Limits on short-range order in an alloy on the triangular lattice

The infinite triangular lattice consists of the integer points (x, y), with metric R² = x² + xy + y². A fraction θ of the sites hold solute atoms (n = 1), and the rest host atoms (n = 0). Each symmetry class of pairs has a mean P = ⟨nᵢnⱼ⟩ and a Warren–Cowley parameter α = (P − θ²)/(θ − θ²).

class | R² | example | pairs per site
1 | 1 | (0,0) to (1,0) | 3
3 | 4 | (0,0) to (2,0) | 3
4 | 7 | (0,0) to (2,1) | 6
5 | 9 | (0,0) to (3,0) | 3

Bound α₅ from both sides, over all arrangements with (θ, α₁, α₃, α₄) = (1/6, −0.2, 0.05, −0.2), (2/5, 0.8, 0.6, 0.4), (1/4, 0.6, 0.2, 0.3), (1/6, −0.15, −0.15, −0.05), (1/4, 0.35, 0.7, 0.35), (1/4, 0.4, 0.35, 0.15), (1/3, −0.35, −0.3, −0.05) or (1/4, −0.1, −0.3, 0.4).

An inequality that holds in every state of a small cluster can be averaged over all the cluster's symmetry images. That makes it a linear constraint on the moments (θ, P₁, P₃, P₄, P₅) in any configuration, periodic or not. Below, a, b, c, … are the values on a cluster's sites, in order, and brackets give the classes of their pairs. Coexisting domains of periodic structures attain any weighted mean of their moments.

For (1/6, −0.2, 0.05, −0.2), P = (1 + 5α)/36.
Trivially P₁ ≥ 0, so α₁ ≥ −1/5. Let I be the pure host, with moments (0, 0, 0, 0, 0). Let II be solute atoms only where x − y ≡ 0 mod 5 (5-site cell), with moments (1/5, 0, 0, 1/15, 0). The mixture (1/6) I + (5/6) II attains it.
On the pair a (0,0), b (1,0) [in class 1], L₁ = ⟨b(1−a)⟩ = θ − P₁ ≥ 0.
P₁ = θ − L₁ ≤ 1/6, so α₁ ≤ 1. Let III be the pure solute, with moments (1, 1, 1, 1, 1). The mixture (5/6) I + (1/6) III attains it.

Now fix α₁ = −0.2, so that P₁ = 0.
Trivially P₃ ≥ 0, so α₃ ≥ −1/5. The mixture (1/6) I + (5/6) II attains it.
On (0,0), (2,0) [in class 3], L₂ = ⟨b(1−a)⟩ = θ − P₃ ≥ 0.
P₃ = θ − L₂ ≤ 1/6, so α₃ ≤ 1. Let IV be solute atoms only at (0,0), with periods (2,0), (0,2) (4-site 2×2 cell), with moments (1/4, 0, 1/4, 0, 0). The mixture (1/3) I + (2/3) IV attains it.

Now fix α₃ = 0.05, so that P₁ = 0 and P₃ = 5/144.
Trivially P₄ ≥ 0, so α₄ ≥ −1/5. Let V be solute atoms only where x − y ≡ 0, 3 mod 10 (10-site cell), with moments (1/5, 0, 0, 0, 1/15). The mixture (29/144) I + (95/144) V + (5/36) IV attains it.
On the 5-site cluster a (0,−1), b (1,0), c (2,0), d (0,1), e (1,1) [bc, bd, be, ce, de in class 1; ab, cd in a further class 2, with R² = 3; ad in 3; ac, ae in 4], the integer N = b+c+d+e−a has ⟨N⟩ = 3θ and ⟨N²⟩ = 5θ + 10P₁ − 2P₃ − 4P₄, so N(N−1) ≥ 0 gives L₃ = θ + 5P₁ − P₃ − 2P₄ ≥ 0.
P₄ = (θ + 5P₁ − P₃ − L₃)/2 ≤ 19/288, so α₄ ≤ 11/40. Let VI be solute atoms only where 2x − y ≡ 0 mod 7 (7-site √7×√7 cell), with moments (1/7, 0, 0, 1/14, 0). Let VII be solute atoms only where x − y ≡ 0 mod 4 (4-site cell), with moments (1/4, 0, 1/12, 1/12, 0). The mixture (7/9) VI + (1/8) VII + (7/72) IV attains it.

Now fix α₄ = −0.2, so that P₁ = 0, P₃ = 5/144 and P₄ = 0.
Trivially P₅ ≥ 0, so α₅ ≥ −1/5. Let VIII be solute atoms only where x − y ≡ 0 mod 7 (7-site cell), with moments (1/7, 0, 0, 0, 0). The mixture (203/288) VIII + (5/32) V + (5/36) IV only reaches −1/8.
On (0,0), (1,0), (3,0) [ab in 1; bc in 3; ac in 5], (a+b−c)(a+b−c−1) ≥ 0 gives L₄ = θ + P₁ − P₃ − P₅ ≥ 0.
P₅ = θ + P₁ − P₃ − L₄ ≤ 19/144, so α₅ ≤ 3/4. Let IX be solute atoms only where x − y ≡ 0 mod 3 (3-site √3×√3 cell), with moments (1/3, 0, 0, 0, 1/3). The mixture (67/144) I + (5/36) IV + (19/48) IX attains it. These bounds on α₅ span 79% of a lone pair's range, −1/5 to 1.

For (2/5, 0.8, 0.6, 0.4), P = (4 + 6α)/25, so P₁ = 44/125, P₃ = 38/125 and P₄ = 32/125.
On the sites of L₄, (a−b+c)(a−b+c−1) ≥ 0 gives L₅ = θ − P₁ − P₃ + P₅ ≥ 0.
P₅ = P₁ + P₃ + L₅ − θ ≥ 32/125, so α₅ ≥ 2/5. Let X be solute atoms only where y ≡ 0, 1, 2 mod 6 (6-site cell), with moments (1/2, 7/18, 5/18, 1/6, 1/6). The mixture (48/125) I + (54/125) X + (23/125) III attains it.
On a (0,0), b (2,0), c (−1,1), d (2,1), e (0,3) [ac, bd in 1; ab, de in 3; ad, bc, be, ce in 4; ae, cd in 5], N = b+c+e−a−d has ⟨N⟩ = θ and ⟨N²⟩ = 5θ − 4P₁ − 4P₃ + 8P₄ − 4P₅, so N(N−1) ≥ 0 gives L₆ = θ − P₁ − P₃ + 2P₄ − P₅ ≥ 0.
P₅ = θ − P₁ − P₃ + 2P₄ − L₆ ≤ 32/125, so α₅ ≤ 2/5. The mixture (48/125) I + (54/125) X + (23/125) III attains it. That forces α₅ = 2/5.

For (1/4, 0.6, 0.2, 0.3), P = (1 + 3α)/16, so P₁ = 7/40, P₃ = 1/10 and P₄ = 19/160.
On a (1,−1), b (2,−1), c (0,0), d (1,0), e (2,0), f (0,1), g (1,1), k (2,1), l (0,2), m (1,2), add these lines, whose means follow the arrows:
  4(d + g) + 2(a + m) + b + c + e + f + k + l → 18θ
  −2(ab + ac + bd + be + cd + cf + de + df + dg + eg + ek + fg + fl + gk + gl + km + lm) → −34P₁
  3(bf + bk + ce + cl + el + fk) + 2(ag + dm) → 22P₃
  −2(ak + al + bm + cm) → −8P₄
  2am → 2P₅
Over 2¹⁰ states the least sum is 0, so L₇ = 9θ − 17P₁ + 11P₃ − 4P₄ + P₅ ≥ 0.
P₅ = 17P₁ + 4P₄ + L₇ − 9θ − 11P₃ ≥ 1/10, so α₅ ≥ 1/5. Let XI be solute atoms only at (0,0), (1,0), (2,0), (0,1), (1,1), (2,1), (1,2), (1,3), with periods (2,2), (4,−4) (16-site cell), with moments (1/2, 1/3, 1/6, 5/24, 1/6). The mixture (21/40) I + (9/20) XI + (1/40) III attains it.
On a (0,−1), b (1,−1), c (2,−1), d (−1,0), e (0,0), f (1,0), g (2,0), k (−1,1), l (0,1), m (1,1), o (2,1), p (−1,2), r (0,2), s (1,2), add:
  4(f + l) + 3(e + m) + 2(c + p) + a + b + d + g + k + o + r + s → 26θ
  −(ab + ae + de + dk + go + mo + ms + rs) − 2(ad + bc + be + cg + ef + ek + el + fm + gm + kp + lm + mr + os + pr) − 4(cf + lp) − 6fl → −50P₁
  4(cl + fp) + 3(al + df + fs + lo) + 2(ac + co + dp + ps) + bk + bm + eg + er + gr + km → 34P₃
  −2(ap + cd + cs + op) → −8P₄
  −2cp → −2P₅
  ak + bd + ce + cm + ep + gs + mp + or − 2(af + dl + fo + ls) → 0, in class 2
Over 2¹⁴ states the least sum is 0, so L₈ = 13θ − 25P₁ + 17P₃ − 4P₄ − P₅ ≥ 0.
P₅ = 13θ − 25P₁ + 17P₃ − 4P₄ − L₈ ≤ 1/10, so α₅ ≤ 1/5. The mixture (21/40) I + (9/20) XI + (1/40) III attains it. That forces α₅ = 1/5.

For (1/6, −0.15, −0.15, −0.05), P = (1 + 5α)/36, so P₁ = 1/144, P₃ = 1/144 and P₄ = 1/48.
Trivially P₅ ≥ 0, so α₅ ≥ −1/5. Let XII be solute atoms only at (2,−1), (−1,0), (0,0), (4,0), (−1,1), (0,1), (4,1), (1,2), (0,5), with periods (3,3), (−3,6) (27-site 3√3×3√3 cell), with moments (1/3, 7/81, 4/81, 16/81, 0). Let XIII be solute atoms only at (0,−1), (2,−1), (−1,0), (0,0), (−1,1), (0,1), (1,3), (1,4), (1,5), with periods (3,3), (−3,6) (27-site 3√3×3√3 cell), with moments (1/3, 13/81, 10/81, 4/81, 0). The mixture (35/48) VIII + (65/336) II + (1/42) VII + (5/224) XII + (1/32) XIII attains it.
On a (0,−1), b (−1,0), c (2,0), d (1,1), e (0,2) [ab, cd, de in 1; ce in 3; ac, ad, bd, be in 4; ae, bc in 5], N = c+d+e−a−b has ⟨N⟩ = θ and ⟨N²⟩ = 5θ + 6P₁ + 2P₃ − 8P₄ − 4P₅, so N(N−1) ≥ 0 gives L₉ = 2θ + 3P₁ + P₃ − 4P₄ − 2P₅ ≥ 0.
P₅ = (2θ + 3P₁ + P₃ − 4P₄ − L₉)/2 ≤ 5/36, so α₅ ≤ 4/5. The mixture (29/72) I + (7/36) VI + (19/48) IX + (1/144) III attains it. These bounds on α₅ span 83% of a lone pair's range, −1/5 to 1.

For (1/4, 0.35, 0.7, 0.35), P = (1 + 3α)/16, so P₁ = 41/320, P₃ = 31/160 and P₄ = 41/320.
On a (1,−2), b (3,−2), c (0,−1), d (3,−1), e (−1,0), f (0,0), g (1,0), k (2,0), l (3,0), m (−2,1), o (0,1), p (1,1), r (3,1), s (0,2), t (−2,3), u (−1,3), v (0,3), w (1,3), add:
  8(g + o + p) + 2(c + d + e + f + k + l + s + u + v) → 42θ
  −(cf + dk + ef + kl + su + sv) − 2(ac + bd + em + go + gp + lr + op + tu + vw) → −24P₁
  −2(ae + bl + cm + dr + fk + fs + ks + tv + uw) − 4(ag + bg + mo + ot + pr + pw) → −42P₃
  −(ck + df + es + fu + kv + ls) − 2(cp + do + ep + gu + gv + lo) − 4(ao + bp + gm + gr + ow + pt) → −42P₄
  8(am + br + tw) + 4(ap + bo + gt + gw + mp + or) + 2(cd + cs + ds + ek + eu + fl + fv + ku + lv) → 66P₅
Over 2¹⁸ states the least sum is 0, so L₁₀ = 7θ − 4P₁ − 7P₃ − 7P₄ + 11P₅ ≥ 0.
P₅ = (4P₁ + 7P₃ + 7P₄ + L₁₀ − 7θ)/11 ≥ 65/704, so α₅ ≥ 7/44. Let XIV be solute atoms only at (2,−1), (−1,0), (0,0), (4,0), (3,1), (5,1), (0,2), (1,2), (1,4), with periods (3,3), (−3,6) (27-site 3√3×3√3 cell), with moments (1/3, 5/81, 8/81, 14/81, 0). Let XV be solute atoms only where 4x − y ≡ 0, 1, 2, 3, 4, 5, 6, 7, 8, 9, 10, 11, 12, 14, 16, 18, 32, 34, 36 mod 38 (38-site cell), with moments (1/2, 13/38, 37/114, 31/114, 23/114). The mixture (21039/53120) I + (429/1660) IV + (729/6640) XIV + (4617/26560) XV + (3287/53120) III only reaches 61/332.
P₅ = θ + P₁ − P₃ − L₄ ≤ 59/320, so α₅ ≤ 13/20. The mixture (141/320) I + (21/80) IV + (27/160) IX + (41/320) III attains it. These bounds on α₅ span 37% of a lone pair's range, −1/3 to 1. They rule out α₅ = 0.

For (1/4, 0.4, 0.35, 0.15), P = (1 + 3α)/16, so P₁ = 11/80, P₃ = 41/320 and P₄ = 29/320.
On a cluster of 15 sites, optimized weights (not listed), checked on all 2¹⁵ states, give L₁₁ = 23θ − 21P₁ − 22P₃ − 22P₄ + 49P₅ ≥ 0.
P₅ = (21P₁ + 22P₃ + 22P₄ + L₁₁ − 23θ)/49 ≥ 39/980, so α₅ ≥ −89/735. Let XVI be solute atoms only at (0,−2), (1,−2), (2,−2), (0,−1), (1,−1), (2,−1), (−2,0), (−1,0), (0,0), (1,0), (2,0), (−2,1), (−1,1), (0,1), (1,1), (−2,2), (−1,2), (0,2), (3,3), with periods (4,4), (−4,8) (48-site 4√3×4√3 cell), with moments (19/48, 7/24, 3/16, 1/8, 1/12). Let XVII be solute atoms only where x − y ≡ 0, 1, 2, 3, 4, 5 mod 12 (12-site cell), with moments (1/2, 7/18, 5/18, 2/9, 1/6). The mixture (1299/3820) I + (3203/30560) IV + (2511/15280) XIV + (387/1528) XVI + (4203/30560) XVII only reaches −1129/11460.
P₅ = θ − P₁ − P₃ + 2P₄ − L₆ ≤ 53/320, so α₅ ≤ 11/20. Let XVIII be solute atoms only where y ≡ 0, 1 mod 5 (5-site cell), with moments (2/5, 4/15, 2/15, 1/15, 2/15). The mixture (17/40) I + (7/80) IV + (57/320) IX + (15/64) XVIII + (3/40) III attains it. These bounds on α₅ span 50% of a lone pair's range, −1/3 to 1.

For (1/3, −0.35, −0.3, −0.05), P = (1 + 2α)/9, so P₁ = 1/30, P₃ = 2/45 and P₄ = 1/10.
On the straight row a (−1,0), b (0,0), c (1,0), d (2,0) [ab, bc, cd in 1; ac, bd in 3; ad in 5], N = a+b+c+d has ⟨N⟩ = 4θ and ⟨N²⟩ = 4θ + 6P₁ + 4P₃ + 2P₅, so (N−1)(N−2) ≥ 0 gives L₁₂ = 1 − 4θ + 3P₁ + 2P₃ + P₅ ≥ 0.
P₅ = 4θ + L₁₂ − 1 − 3P₁ − 2P₃ ≥ 13/90, so α₅ ≥ 3/20. Let XIX be solute atoms only at (0,0), (1,1), (3,1), (1,2), (2,3), with periods (4,0), (0,4) (16-site 4×4 cell), with moments (5/16, 1/24, 1/24, 7/48, 1/24). Let XX be solute atoms only where x − y ≡ 0, 2 mod 5 (5-site cell), with moments (2/5, 1/15, 2/15, 2/15, 2/15). The mixture (8/15) XIX + (3/10) IX + (1/6) XX attains it.
On a cluster of 18 sites, optimized weights (not listed), checked on all 2¹⁸ states, give L₁₃ = 1 + 4θ + 26P₁ − 3P₃ − 17P₄ − 7P₅ ≥ 0.
P₅ = (1 + 4θ + 26P₁ − 3P₃ − 17P₄ − L₁₃)/7 ≤ 41/210, so α₅ ≤ 53/140. Let XXI be solute atoms only where 2x − y ≡ 0, 2 mod 7 (7-site √7×√7 cell), with moments (2/7, 1/21, 1/21, 1/6, 1/21). Let XXII be solute atoms only at (0,0), (3,0), (1,1), (0,2), (2,2), (2,3), with periods (4,0), (0,4) (16-site 4×4 cell), with moments (3/8, 1/16, 1/8, 3/16, 1/16). Let XXIII be solute atoms only where x − y ≡ 0, 1 mod 4 (4-site cell), with moments (1/2, 1/6, 1/6, 1/3, 1/6). The mixture (14/45) XXI + (7/15) IX + (8/45) XXII + (2/45) XXIII only reaches 7/20. These bounds on α₅ span 15% of a lone pair's range, −1/2 to 1. They rule out α₅ = 0.

For (1/4, −0.1, −0.3, 0.4), P = (1 + 3α)/16, so P₁ = 7/160, P₃ = 1/160 and P₄ = 11/80.
Trivially P₅ ≥ 0, so α₅ ≥ −1/3. Let XXIV be solute atoms only at (2,−1), (−1,0), (0,0), (4,0), (1,1), (1,2), (0,4), with periods (3,3), (−3,6) (27-site 3√3×3√3 cell), with moments (7/27, 1/27, 0, 4/27, 0). Let XXV be solute atoms only where x − y ≡ 0, 1, 2 mod 9 (9-site cell), with moments (1/3, 5/27, 2/27, 2/27, 0). The mixture (109/1760) I + (1/440) IV + (27/32) XXIV + (81/1760) XII + (81/1760) XXV attains it.
On a cluster of 19 sites, optimized weights (not listed), checked on all 2¹⁹ states, give L₁₄ = 53θ + 53P₁ + 64P₃ − 106P₄ − 43P₅ ≥ 0.
P₅ = (53θ + 53P₁ + 64P₃ − 106P₄ − L₁₄)/43 ≤ 223/6880, so α₅ ≤ −69/430. Let XXVI be solute atoms only where 2x − y ≡ 0, 3 mod 8 (8-site cell), with moments (1/4, 1/24, 0, 1/8, 1/24). Let XXVII be solute atoms only where x − y ≡ 0, 1 mod 5 (5-site cell), with moments (2/5, 2/15, 1/15, 4/15, 1/15). The mixture (13/160) I + (3/10) XXVI + (81/160) XXIV + (3/160) IX + (3/32) XXVII only reaches −1/5. These bounds on α₅ span 13% of a lone pair's range, −1/3 to 1. They rule out α₅ = 0.

The searches whose results were kept took 7 s.